Metropolis dynamics of an Ising chain with second-neighbour coupling

Each site of an infinite chain has a spin + or −. A configuration's weight has a factor 2 for each pair of equal neighbours, 1/2 for each equal pair at distance 2 and 2 for each + spin. Each site flips at the rate min(1, new weight/old weight). Bound the generator's gap Δ in equilibrium.

All bounds are rounded outwards (lower ones down, upper ones up). The percentage width comes from the printed bounds, as does the percentage after “at least”, which is rounded down.

Minus the generator is H = Σhᵢ, where hᵢ flips site i (the dot), and is a projector times the sum g of its two rates:
context | + → − | − → + | g
++·++ ++·−− +−·+− −+·−+ −−·++ −−·−− | 1/2 | 1 | 3/2
++·+− −+·++ −+·−− −−·+− | 1/8 | 1 | 9/8
++·−+ +−·++ +−·−− −−·−+ | 1 | 1/2 | 3/2
+−·−+ | 1 | 1/8 | 9/8
−+·+− | 1/32 | 1 | 33/32

Path coupling gives Δ ≥ κ if a one-site difference between two copies always heals faster, by κ, than it spreads. It spreads to a neighbour at the difference of that neighbour's two flip rates. The worst contexts, one for each net rate:
context | healing rate | spreading rates at offsets −2,−1,1,2 | net
+−−+·+++− | 9/8 | 1/2, 1/2, 1/2, 3/32 | −15/32
++−−·−−++ | 3/2 | 1/2, 1/2, 1/2, 1/2 | −1/2
++−−·+−−+ | 9/8 | 1/2, 3/8, 3/8, 1/2 | −5/8
++++·+−−+ | 9/8 | 3/8, 1/2, 1/2, 1/2 | −3/4
+−−+·+−−+ | 33/32 | 1/2, 1/2, 1/2, 1/2 | −31/32
So it fails.

On 2 free sites (in parentheses) between fixed ones, the slowest blocks of H are
++(++,+−,−+,−−)++ (and 1 more with this spectrum): [[2,−1,−1,0], [−2,4,0,−2], [−2,0,4,−2], [0,−1,−1,2]]/2, eigenvalues 0, 1, 2, 3
++(++,+−,−+,−−)+− (and 5 more with this spectrum): [[5,−1,−4,0], [−8,16,0,−8], [−8,0,12,−4], [0,−4,−8,12]]/8, characteristic polynomial x(32x³ − 180x² + 312x − 165), eigenvalues 0, 1.02, 1.80, 2.80
−+(++,+−,−+,−−)+− (and 1 more with this spectrum): [[2,−1,−1,0], [−8,12,0,−4], [−8,0,12,−4], [0,−8,−8,16]]/8, characteristic polynomial x(2x − 3)(8x² − 30x + 21), eigenvalues 0, (15 − √57)/8, 3/2, (15 + √57)/8
−+(++,+−,−+,−−)−− (and 1 more with this spectrum): [[17,−16,−1,0], [−32,36,0,−4], [−32,0,64,−32], [0,−32,−16,48]]/32, characteristic polynomial x(512x³ − 2640x² + 4218x − 2091), eigenvalues 0, 1.00, 1.59, 2.57

On 3 free sites, the slowest blocks of H are
+−(+++,++−,+−+,+−−,−++,−+−,−−+,−−−)+− (and 2 more with this spectrum): [[40,−4,−4,0,−32,0,0,0], [−32,64,0,−16,0,−16,0,0], [−32,0,80,−16,0,0,−32,0], [0,−32,−32,96,0,0,0,−32], [−16,0,0,0,33,−1,−16,0], [0,−32,0,0,−32,96,0,−32], [0,0,−4,0,−32,0,40,−4], [0,0,0,−16,0,−16,−32,64]]/32, characteristic polynomial x(8x² − 26x + 19)(512x⁵ − 6544x⁴ + 31916x³ − 73800x² + 80193x − 32256), eigenvalues 0, 0.996, (13 − √17)/8, 1.90, (13 + √17)/8, …
+−(+++,++−,+−+,+−−,−++,−+−,−−+,−−−)−− (and 3 more with this spectrum): [[49,−16,−1,0,−32,0,0,0], [−32,52,0,−4,0,−16,0,0], [−32,0,96,−32,0,0,−32,0], [0,−32,−16,80,0,0,0,−32], [−16,0,0,0,24,−4,−4,0], [0,−32,0,0,−32,80,0,−16], [0,0,−4,0,−32,0,52,−16], [0,0,0,−16,0,−32,−32,80]]/32, eigenvalues 0, 0.987, 1.07, 1.95, 2.15, …

A short certificate, checked exactly, is M = 0.5{h₁,h₂} + 0.5{h₂,h₃} + {h₁,h₃} + ΣᵢΣ_P aᵢ(P) g(P) Pᵢ ≥ 0, where h = Σg(P) P, with one projector P for each context:
context | g | a₁, a₂, a₃ | g − Σa
++·++ | 3/2 | 0.41, 0.15, 0.42 | 0.52
++·+− | 9/8 | 0.23, 0.18, 0.19 | 0.525
++·−+ | 3/2 | 0.53, 0.13, 0.32 | 0.52
++·−− | 3/2 | 0.43, 0.14, 0.41 | 0.52
+−·++ | 3/2 | 0.32, 0.15, 0.51 | 0.52
+−·+− | 3/2 | 0.63, 0.05, 0.3 | 0.52
+−·−+ | 9/8 | 0.4, −0.2, 0.4 | 0.525
+−·−− | 3/2 | 0.7, 0, 0.28 | 0.52
−+·++ | 9/8 | 0.19, 0.18, 0.23 | 0.525
−+·+− | 33/32 | −0.1, 0.7, −0.09 | 0.52125
−+·−+ | 3/2 | 0.31, 0.05, 0.62 | 0.52
−+·−− | 9/8 | 0.21, −0.03, 0.42 | 0.525
−−·++ | 3/2 | 0.42, 0.14, 0.42 | 0.52
−−·+− | 9/8 | 0.4, 0, 0.2 | 0.525
−−·−+ | 3/2 | 0.2, 0, 0.78 | 0.52
−−·−− | 3/2 | 0.4, 0.1, 0.48 | 0.52
The anticommutators have total weight 1 at each distance up to 2, as in H², and farther terms commute and have products ≥ 0. So the translates of M add up to at most H² − 0.52H, and Δ ≥ 0.52.

The transfer matrix on ++, +−, −+, −− is [[4,2,0,0], [0,0,2,4], [8,1,0,0], [0,0,4,2]]/2. From 2x⁴ − 6x³ + 3x² − 9x − 18 = 0 its top eigenvalue is 3.233, with left vector (1, 0.3570, 0.3082, 0.3197) and right (1, 1.233, 1.428, 1.279). Unrounded, these give P(+++) = 0.270, P(++−) = 0.167, P(+−+) = 0.069, P(+−−) = 0.123, P(−++) = 0.167, P(−+−) = 0.026, P(−−+) = 0.123, P(−−−) = 0.055.

Upper bounds. A test function Σₓe^(ikx)uₓ gives Δ ≤ f/S, its Dirichlet form over its variance, per site. Below, [w] is 1 where the string w occurs and 0 elsewhere. For u = spin at k = π/3, f sums probability × rate × |change|² over one direction of each move that contributes: +(−→+)+ 0.0689 × 1 × 4; ++(−→+)−+ 0.0738 × 1/2 × 4; ++(−→+)−− 0.0331 × 1 × 4; −+(−→+)− 0.0165 × 1 × 4; +−(−→+)++ 0.0738 × 1/2 × 4; +−(−→+)+− 0.0114 × 1 × 4; +−(−→+)−+ 0.0264 × 1/8 × 4; +−(−→+)−− 0.0118 × 1/2 × 4; −−(−→+)+ 0.0382 × 1 × 4; −−(−→+)−+ 0.0118 × 1/2 × 4; −−(−→+)−− 0.00529 × 1 × 4. S is the Fourier sum of the covariances at all distances, and both come from unrounded values. The best few distinct bounds from each length of string, with k the best multiple of π/2 or π/3 for each u:
u | mean | covariance at distance 0, 1, … | k | S | f | Δ ≤
spin | 0.258 | 0.933, 0.164, −0.227 | π/3 | 1.485 | 1.049 | 0.707
[++] | 0.437 | 0.246, 0.0794, −0.0236 | π/3 | 0.4301 | 0.3796 | 0.883
[−−] | 0.179 | 0.147, 0.0233, −0.0148 | π/3 | 0.218 | 0.234 | 1.08
[+++] | 0.270 | 0.197, 0.0941, 0.0304 | π/3 | 0.303 | 0.396 | 1.31
[++−] | 0.167 | 0.139, −0.0278, −0.0278 | π/2 | 0.215 | 0.258 | 1.20
[++−−] | 0.107 | 0.0955, −0.0114, −0.0114, −0.0114 | π/3 | 0.115 | 0.154 | 1.34
Optimizing u on 3, 4, 5, 7, 9 sites (4, 8, 16, 64, 256 parameters, 0.6 s) gives Δ ≤ 0.621, 0.619, 0.6166, 0.6164, 0.6164 at k = 5π/12.

Lower bounds. Let εₘ be the least nonzero level of m consecutive terms with the worst fixed boundary. Terms more than 2 apart commute, so their products are ≥ 0, and ‖h‖ ≤ 3/2. Squaring the block and adding its translates, as Knabe did, then gives Δ ≥ (mεₘ − 2² × 3/2)/(m − 2), which no length below makes positive. More flexibly, a semidefinite program makes Σᵢⱼhᵢhⱼ/(m − |i − j|) − γΣhᵢ/m + Y⊗1 − 1⊗Y ≥ 0 on the block, where Y acts on the excited states of m − 1 terms, within each class of strings that they connect. Over all translates Y cancels and only distant products are missing, so H² ≥ γH and Δ ≥ γ.
m | largest matrix | εₘ ≥ | that boundary | unknowns in Y | γ | seconds
3 | 8 | 0.9873 | +−…−− | 96 | 0.556 | 0.09
4 | 16 | 0.8097 | ++…++ | 448 | 0.591 | 0.2
5 | 32 | 0.7813 | ++…++ | 1920 | 0.6077 | 3
6 | 64 | 0.7410 | ++…++ | – | not run | 0.06
7 | 128 | 0.7150 | ++…++ | – | not run | 0.2
8 | 256 | 0.7150 | ++…++ | – | not run | 0.9

What mattered at m = 5. Each version of that inequality is limited by a worst block state (uncertified), whose products at distance 0, 1, … add up to about the best γ, in units of its energy. With Y = 0 it has 11, 39, <1, 39, 11% of its energy on successive terms, whereas Y forces equal shares.
version | % of its energy in the leading contexts | products by distance | γ
Y = 0 | ++·++: 26, ++·−+: 17, +−·++: 17, ++·−−: 10, the rest: 30 | 1.470, −0.446, −0.549, 0.005, ≈0 | 0.479
no products beyond distance 2 | ++·++: 19.0, ++·−+: 12.5, +−·++: 12.5, ++·−−: 11.8, the rest: 44.2 | 1.447, −0.209, −0.664 | 0.574
full | ++·++: 19, ++·−+: 13, +−·++: 13, ++·−−: 12, the rest: 43 | 1.452, −0.204, −0.650, 0.006, 0.003 | 0.6077

So 0.6077 ≤ Δ ≤ 0.6164, a width of 1.4% of the upper bound. The level ε₈ exceeds Δ by at least 15%.